Sum-rule bounds on the Van Vleck susceptibility of cyanogen chloride

Cyanogen chloride, ClCN, is linear, in the order Cl–C–N along z. It has Cl–C = 1.64 Å and C–N = 1.16 Å. Ĥ is the Coulomb Hamiltonian of 10 electrons (20 more are frozen) in 10 orbitals: 2π⁴ 9σ² 3π⁴ of Hartree–Fock (RHF) in aug-cc-pVDZ, and the 5 virtual combinations spanning their coupled response to a magnetic field along x. Its rounded integrals define a finite-basis problem, not the continuum one. Energies are in Eh, with totals counted from E(RHF) = −551.795 Eh. The Fock levels are 2π −0.599 (61% on Cl), 9σ −0.588 (88% on N), 3π −0.468 (42% on N), v₁ 0.299, v₂ 0.343, v₃ 0.443, v₄ 0.624 and v₅ 0.808. Percentages are uncertified weights of orbitals on atoms and, below, of vectors in excitations i → a of the RHF determinant (only the largest are listed).

ψ is the lowest of 4936 ¹A₁ states (in C₂v). An excited state n, at ω above it, has strength s = |⟨n|L_x|ψ⟩|², with the electrons' angular momentum taken about the centre of nuclear charge. Bound ξ_xx = ½Σs/ω in atomic units, from the sums m_k = Σsωᵏ, which are expectation values in ψ, and a sharp floor under ω. Bounds are rounded outwards. Widths are taken from the printed bounds; other table entries, intermediate steps and diagnostics use unrounded values.

L_x takes ψ into 4836 excited ¹B₂ states, as 29% 9σ → v₁, 16% 3π → v₄ and 11% 3π → v₂. The lowest (89% 9σ → v₁) has ω ≥ Δ = 0.523. Both ψ and Δ come from an untimed diagonalization, and are then verified. The sums are m₀ = 30.9764, m₁ = 24.6537, m₂ = 20.9101 and m₃ = 18.7677. Putting every ω at Δ gives Unsöld's ξ_xx ≤ ½m₀/Δ = 15.488/0.523 ≈ 29.7. The mean is a₁ = m₁/m₀ = 0.79589, so by convexity ξ_xx ≥ 15.488/0.79589 ≈ 19.4. With the variance b₁² = m₂/m₀ − a₁² ≈ 0.04160, the worst case is a 2×2 matrix with elements a₁, b₁ and a* that has one level at Δ. That needs a* = 0.523 + 0.04160/(0.79589 − 0.523) ≈ 0.6754, so ξ_xx ≤ 15.488/(0.79589 − 0.04160/0.6754) ≈ 21.1. From m₃ the true element is a₂ ≈ 0.8539, and 15.488/(0.79589 − 0.04160/0.8539) ≈ 20.72 is a lower bound again. In general the sums through m_2k fix k Lanczos steps, and ξ_xx = ½m₀/(a₁ − b₁²/(a₂ − b₂²/…)). As the derivatives of 1/ω alternate in sign, this is too low when cut off after a_k (Gauss), and too high when closed by the a* that puts a pole at Δ (Radau):
k | a_k | b_k | a* | ξ_xx ≥ | ≤ | width/middle
1 | 0.7959 | 0.2040 | 0.6754 | 19.4 | 21.1 | 8.4%
2 | 0.8539 | 0.2544 | 0.8858 | 20.72 | 20.86 | 0.67%
3 | 1.568 | 0.7217 | 1.287 | 20.798 | 20.824 | 0.12%
4 | 1.800 | 0.7221 | 1.540 | 20.8146 | 20.8198 | 0.025%

The 4 steps take 91 ms. At k = 2, Gauss puts the rounded strengths 17.67 at 0.619 and 13.31 at 1.031, and Radau 8.44 at 0.523, 18.24 at 0.831 and 4.29 at 1.181. The uncertified spectrum's main lines are 4.11 at 0.523 (89% 9σ → v₁), 3.30 at 0.552 (74% 3π → v₂) and 5.15 at 0.777 (55% 2π → v₃). Radau's pole at Δ gives 39% of its bound, and the real level 19% of ξ_xx. The upper side has 30% of the unrounded slack.

For comparison, coupled Hartree–Fock with all electrons and all of aug-cc-pVDZ gives ξ_xx = 25.6 (uncertified).